5 to 60 fermions held together by gravity

N identical fermions move in the three-dimensional continuum at zero total momentum, with H = Σpᵢ²/2m + Σv(rᵢⱼ) over all pairs and v(r) = −1/r. Units are ħ = m = 1. They have four spin states. Bound the bottom E of the spectrum when these hold 2 + 1 + 1 + 1, 6 + 4 + 1 + 1 or 20 + 15 + 14 + 11 particles.

Bounds are rounded outwards (lower ones down, upper ones up), with each boson energy in the summary rounded up. Gaps come from the printed numbers.

Pairs. At zero total momentum H is the sum over pairs of ap² + v with a = 2/N (Hall–Post), so an even pair is above that operator's lowest even level, and an odd pair above its lowest odd one (0 if there is none). Even pairs outnumber odd ones by at most Σ(column − row) over the Young diagram whose columns are the spin populations.
Stars. H is also half the sum, over each choice of a central particle, of the others moving independently around it in ap² + v with a = 1/(N − 1) (Lévy-Leblond). They must fill its levels by Pauli's rule. Let Fₙ be the sum of the lowest n states; labels such as 1p count the levels within a partial wave. A spin state with n particles then contributes [(N − n)Fₙ + nFₙ₋₁]/2.
Upper bounds come from determinants of oscillator orbitals, the lowest being exp(−r²/2s), filled in the order x, y, z, xx, xy, xz, yy, …. With Q quanta, their internal kinetic energy is (Q + (3/2)(N − 1))/2s, and their potential energy is a sum of Talmi integrals Iₖ, the means of v in the densities r²ᵏ exp(−r²/2s). As v is concave in r², any tangent α + λr² lies above it, and that solvable problem bounds E from the same side (envelope theory).

N = 2 + 1 + 1 + 1. At a = 2/5 the even and odd levels are −5/8 and −5/32. The diagram gives 5, so on average at least 2.5 of the 10 pairs are odd, and E ≥ 7.5 × (−5/8) + 2.5 × (−5/32) ≥ −5.079. At a = 1/4 the lowest states are at or above −1 (1s) and −1/4 (2s), so E ≥ 1.5 F₂ + 7 F₁ = 1.5 × (−5/4) + 7 × (−1) ≥ −8.875. The determinant has Q = 1 and ⟨H⟩ = 3.5/s + (15/2)I₀ + (5/2)I₁. At s = 0.916, I₀, I₁, … ≈ −0.833666, −0.555778, so ⟨H⟩ ≈ 3.8210 − 7.6419 and E ≤ −3.820. The tangent at r = 2.45 has α ≈ −0.6122 and λ ≈ 0.03400, so E ≤ 10α + 7√(10λ) ≤ −2.040.

N = 6 + 4 + 1 + 1. At a = 1/6 the even and odd levels are −3/2 and −3/8. The diagram gives −12, so at least 39 of the 66 pairs are odd, and E ≥ 27 × (−3/2) + 39 × (−3/8) ≥ −55.13. At a = 1/11 the lowest states are at or above −11/4 (1s), −11/16 (2s, 1p ×3) and −11/36 (3s), so E ≥ 3 F₆ + 3 F₅ + 4 F₄ + 2 F₃ + 11 F₁ = 3 × (−209/36) + 3 × (−11/2) + 4 × (−77/16) + 2 × (−33/8) + 11 × (−11/4) ≥ −91.67. The determinant has Q = 10 and ⟨H⟩ = 13.25/s + (357/16)I₀ + (561/16)I₁ + (15/16)I₂ + (123/16)I₃. At s = 0.447, I₀, I₁, … ≈ −1.193, −0.7956, −0.6365, −0.5456, so ⟨H⟩ ≈ 29.64 − 59.31 and E ≤ −29.67. The tangent at r = 1.93 has α ≈ −0.7772 and λ ≈ 0.06955, so E ≤ 66α + 26.5√(24λ) ≤ −17.05.

N = 20 + 15 + 14 + 11. At a = 1/30 the even and odd levels are −15/2 and −15/8. The diagram gives −365, so on average at least 1067.5 of the 1770 pairs are odd, and E ≥ 702.5 × (−15/2) + 1067.5 × (−15/8) ≥ −7271. At a = 1/59 the lowest states are at or above −59/4 (1s), −59/16 (2s, 1p ×3), −59/36 (3s, 2p ×3, 1d ×5) and −59/64 (4s, 3p ×3, 2d ×5), so E ≥ 20 F₂₀ + 10 F₁₉ + 22.5 F₁₅ + 30.5 F₁₄ + 7 F₁₃ + 24.5 F₁₁ + 5.5 F₁₀ = 20 × (−1593/32) + 10 × (−3127/64) + 22.5 × (−2891/64) + 30.5 × (−177/4) + 7 × (−767/18) + 24.5 × (−118/3) + 5.5 × (−1357/36) ≥ −5320. The determinant has Q = 120 and ⟨H⟩ ≈ 104.25/s − 877.07/√s. At s = 0.0565, ⟨H⟩ ≈ 1845.1 − 3689.9 and E ≤ −1844. The tangent at r = 0.833 has α ≈ −1.8007 and λ ≈ 0.86504, so E ≤ 1770α + 208.5√(120λ) ≤ −1062.

Summary. The first bound puts every pair in the even level. The gap is between the best lower bound and the upper one, relative to the size of the lower bound.
N | no Pauli rule | parity | stars | upper bound | gap
2 + 1 + 1 + 1 | −6.250 | −5.079 | −8.875 | −3.820 | 25% (parity)
6 + 4 + 1 + 1 | −99.00 | −55.13 | −91.67 | −29.67 | 46% (parity)
20 + 15 + 14 + 11 | −13275 | −7271 | −5320 | −1844 | 65% (stars)
Subtracting the energy of a Gaussian state of as many bosons proves that antisymmetry costs at least −5.079 + 5.305 = 0.226 for N = 5, −55.13 + 84.03 = 28.90 for N = 12 and −5320 + 11268 = 5948 for N = 60.